Anticommuting sets for a compass model on a graph of five sites and seven bonds

Each site has a spin ½ with Pauli matrices X, Y, Z, and a string is a product of these. Enclose the lowest eigenvalue E₀ of
  (a) H = Y₁Y₂ + X₁X₃ + Z₁Z₄ + Z₂Z₃ + X₂X₄ + Y₃Y₄ + X₄X₅
  (b) H = −Y₁Y₂ − X₁X₃ − 4Z₁Z₄ − 4Z₂Z₃ − X₂X₄ − Y₃Y₄ − 4X₄X₅
  (c) H = −3X₁X₂ − 3Y₁Y₃ − 2Z₁Z₄ − 3Z₂Z₃ − 2Y₂Y₄ − 2X₃X₄ − 3X₄X₅

Bounds are rounded outwards (lower ones down, upper ones up). Percentages come from the rounded numbers as printed.

(a) Giving each term its own lowest eigenvalue, E₀ ≥ −7. These terms anticommute:
  Y₁Y₂ with X₁X₃, Z₁Z₄, Z₂Z₃, X₂X₄
  X₁X₃ with Z₁Z₄, Z₂Z₃, Y₃Y₄
  Z₁Z₄ with X₂X₄, Y₃Y₄, X₄X₅
  Z₂Z₃ with X₂X₄, Y₃Y₄
  X₂X₄ with Y₃Y₄
  Y₃Y₄ with X₄X₅
A sum Σ aP of mutually anticommuting strings squares to Σ a², so it is at least −√(Σ a²). Splitting the terms into such groups,
  Y₁Y₂ + X₁X₃ + Z₂Z₃ ≥ −√(1 + 1 + 1) = −√3
  Z₁Z₄ + Y₃Y₄ + X₄X₅ ≥ −√(1 + 1 + 1) = −√3
  X₂X₄ ≥ −1
and E₀ ≥ −1 − 2√3 ≥ −4.4642.

Putting a = ⟨P⟩ gives Σ⟨P⟩² ≤ 1 on any such set. These inequalities can be added with weights, even where the sets overlap. The weighted sets
  1 × {Y₁Y₂, X₁X₃, Z₂Z₃}
  2 × {Y₁Y₂, Z₂Z₃, X₂X₄}
  1 × {X₁X₃, Z₁Z₄, Y₃Y₄}
  2 × {Z₁Z₄, Y₃Y₄, X₄X₅}
add up to 3⟨Y₁Y₂⟩² + 2⟨X₁X₃⟩² + 3⟨Z₁Z₄⟩² + 3⟨Z₂Z₃⟩² + 2⟨X₂X₄⟩² + 3⟨Y₃Y₄⟩² + 2⟨X₄X₅⟩² ≤ 6. By Cauchy–Schwarz, with each squared coupling divided by its coefficient in that sum,
  ⟨H⟩² ≤ 6·(1/3 + 1/2 + 1/3 + 1/3 + 1/2 + 1/3 + 1/2) = 17,
so E₀ ≥ −√17 ≥ −4.1232.

For an upper bound, start from the uniform mixture with X₁X₃ = X₂X₄ = X₄X₅ = −1. With c = cos θ and s = sin θ, U = exp(iθG/2) has U†PU = cP + i·sPG if P anticommutes with G. Apply U in turn for
  G = Z₁Y₂X₃, c₁ = 15/17, s₁ = −8/17
  G = Y₂Z₃X₄, c₂ = 15/17, s₂ = 8/17
  G = Y₃Z₄X₅, c₃ = 24/25, s₃ = −7/25
  G = Z₁Y₄X₅, c₄ = 12/13, s₄ = 5/13
Only products of the fixed strings have nonzero means in the starting state, so ⟨Y₁Y₂⟩ = s₁c₄ + c₁s₂s₃s₄ = −1800/3757, ⟨X₁X₃⟩ = ⟨X₂X₄⟩ = −c₁c₂c₃c₄ = −2592/3757, ⟨Z₁Z₄⟩ = −c₃s₄ = −24/65, ⟨Z₂Z₃⟩ = −c₁s₂c₃ = −576/1445, ⟨Y₃Y₄⟩ = s₃ = −7/25, ⟨X₄X₅⟩ = −c₃c₄ = −288/325. This gives ⟨H⟩ = −1800/3757 − 2592/3757 − 24/65 − 576/1445 − 2592/3757 − 7/25 − 288/325 ≤ −3.7929.

Hence −4.1232 ≤ E₀ ≤ −3.7929, a gap of 8.7% of the trial energy's depth below the spectrum's mean (at 0). Numerically (uncertified) E₀ ≈ −3.9147, so the lower bound has 63% of the slack.

(b) Term by term, E₀ ≥ −16. Grouping the terms,
  −Y₁Y₂ − X₁X₃ − 4Z₂Z₃ ≥ −√(1 + 1 + 16) = −3√2
  −4Z₁Z₄ − Y₃Y₄ − 4X₄X₅ ≥ −√(16 + 1 + 16) = −√33
  −X₂X₄ ≥ −1
and E₀ ≥ −1 − 3√2 − √33 ≥ −10.9873.

The weighted sets
  2 × {Y₁Y₂, X₁X₃, Z₂Z₃}
  2 × {Y₁Y₂, Z₂Z₃, X₂X₄}
  5 × {Z₁Z₄, Y₃Y₄, X₄X₅}
add up to 4⟨Y₁Y₂⟩² + 2⟨X₁X₃⟩² + 5⟨Z₁Z₄⟩² + 4⟨Z₂Z₃⟩² + 2⟨X₂X₄⟩² + 5⟨Y₃Y₄⟩² + 5⟨X₄X₅⟩² ≤ 9. By Cauchy–Schwarz,
  ⟨H⟩² ≤ 9·(1/4 + 1/2 + 16/5 + 16/4 + 1/2 + 1/5 + 16/5) = 2133/20,
so E₀ ≥ −10.3272.

For an upper bound, take these blocks side by side (unnormalized, with Z = 1 on ↑):
  2|↑↑⟩ − |↑↓⟩ − |↓↑⟩ + 2|↓↓⟩ on sites 1 and 4, with ⟨X₁⟩ = ⟨X₄⟩ = −4/5, ⟨Y₁⟩ = ⟨Y₄⟩ = 0, ⟨Z₁Z₄⟩ = 3/5
  5|↑↑⟩ − |↑↓⟩ − |↓↑⟩ + 5|↓↓⟩ on sites 2 and 3, with ⟨X₂⟩ = ⟨X₃⟩ = −5/13, ⟨Y₂⟩ = ⟨Y₃⟩ = 0, ⟨Z₂Z₃⟩ = 12/13
  |↑⟩ − |↓⟩ on site 5, with ⟨X₅⟩ = −1
A term's mean is the product of its parts' means in the blocks. This gives ⟨H⟩ = −(−4/5)·(−5/13) − 4·(3/5) − 4·(12/13) − (−5/13)·(−4/5) − 4·(−4/5)·(−1) = −644/65 ≤ −9.9076.

Hence −10.3272 ≤ E₀ ≤ −9.9076, a gap of 4.2% of the trial energy's depth below the spectrum's mean (at 0). Numerically E₀ ≈ −10.1980, so the upper bound has 69% of the slack.

(c) Term by term, E₀ ≥ −18. These terms anticommute:
  X₁X₂ with Y₁Y₃, Z₁Z₄, Z₂Z₃, Y₂Y₄
  Y₁Y₃ with Z₁Z₄, Z₂Z₃, X₃X₄
  Z₁Z₄ with Y₂Y₄, X₃X₄, X₄X₅
  Z₂Z₃ with Y₂Y₄, X₃X₄
  Y₂Y₄ with X₃X₄, X₄X₅
Grouping the terms,
  −3X₁X₂ − 3Z₂Z₃ − 3Y₁Y₃ ≥ −√(9 + 9 + 9) = −3√3
  −2Z₁Z₄ − 2Y₂Y₄ − 3X₄X₅ ≥ −√(4 + 4 + 9) = −√17
  −2X₃X₄ ≥ −2
and E₀ ≥ −2 − 3√3 − √17 ≥ −11.3193.

The weighted sets
  3 × {X₁X₂, Y₁Y₃, Z₂Z₃}
  2 × {Y₁Y₃, Z₂Z₃, X₃X₄}
  3 × {Z₁Z₄, Y₂Y₄, X₄X₅}
add up to 3⟨X₁X₂⟩² + 5⟨Y₁Y₃⟩² + 3⟨Z₁Z₄⟩² + 5⟨Z₂Z₃⟩² + 3⟨Y₂Y₄⟩² + 2⟨X₃X₄⟩² + 3⟨X₄X₅⟩² ≤ 8. By Cauchy–Schwarz,
  ⟨H⟩² ≤ 8·(9/3 + 9/5 + 4/3 + 9/5 + 4/3 + 4/2 + 9/3) = 1712/15,
so E₀ ≥ −10.6834.

For an upper bound, start from the uniform mixture with X₁X₂ = X₃X₄ = X₄X₅ = 1. Apply U in turn for
  G = Z₂Y₃X₄, c₁ = 15/17, s₁ = 8/17
  G = Y₁Z₃X₄, c₂ = 15/17, s₂ = −8/17
  G = Z₁Y₄X₅, c₃ = 40/41, s₃ = 9/41
  G = Y₂Z₄X₅, c₄ = 24/25, s₄ = −7/25
Then ⟨X₁X₂⟩ = ⟨X₃X₄⟩ = c₁c₂c₃c₄ = 8640/11849, ⟨Y₁Y₃⟩ = −c₁s₂c₃ = 4800/11849, ⟨Z₁Z₄⟩ = s₃ = 9/41, ⟨Z₂Z₃⟩ = s₁c₄ + c₁s₂s₃s₄ = 141384/296225, ⟨Y₂Y₄⟩ = −c₃s₄ = 56/205, ⟨X₄X₅⟩ = c₃c₄ = 192/205. This gives ⟨H⟩ = −3·(8640/11849) − 3·(4800/11849) − 2·(9/41) − 3·(141384/296225) − 2·(56/205) − 2·(8640/11849) − 3·(192/205) ≤ −10.0881.

Hence −10.6834 ≤ E₀ ≤ −10.0881, a gap of 5.9% of the trial energy's depth below the spectrum's mean (at 0). Numerically E₀ ≈ −10.2998, so the lower bound has 64% of the slack.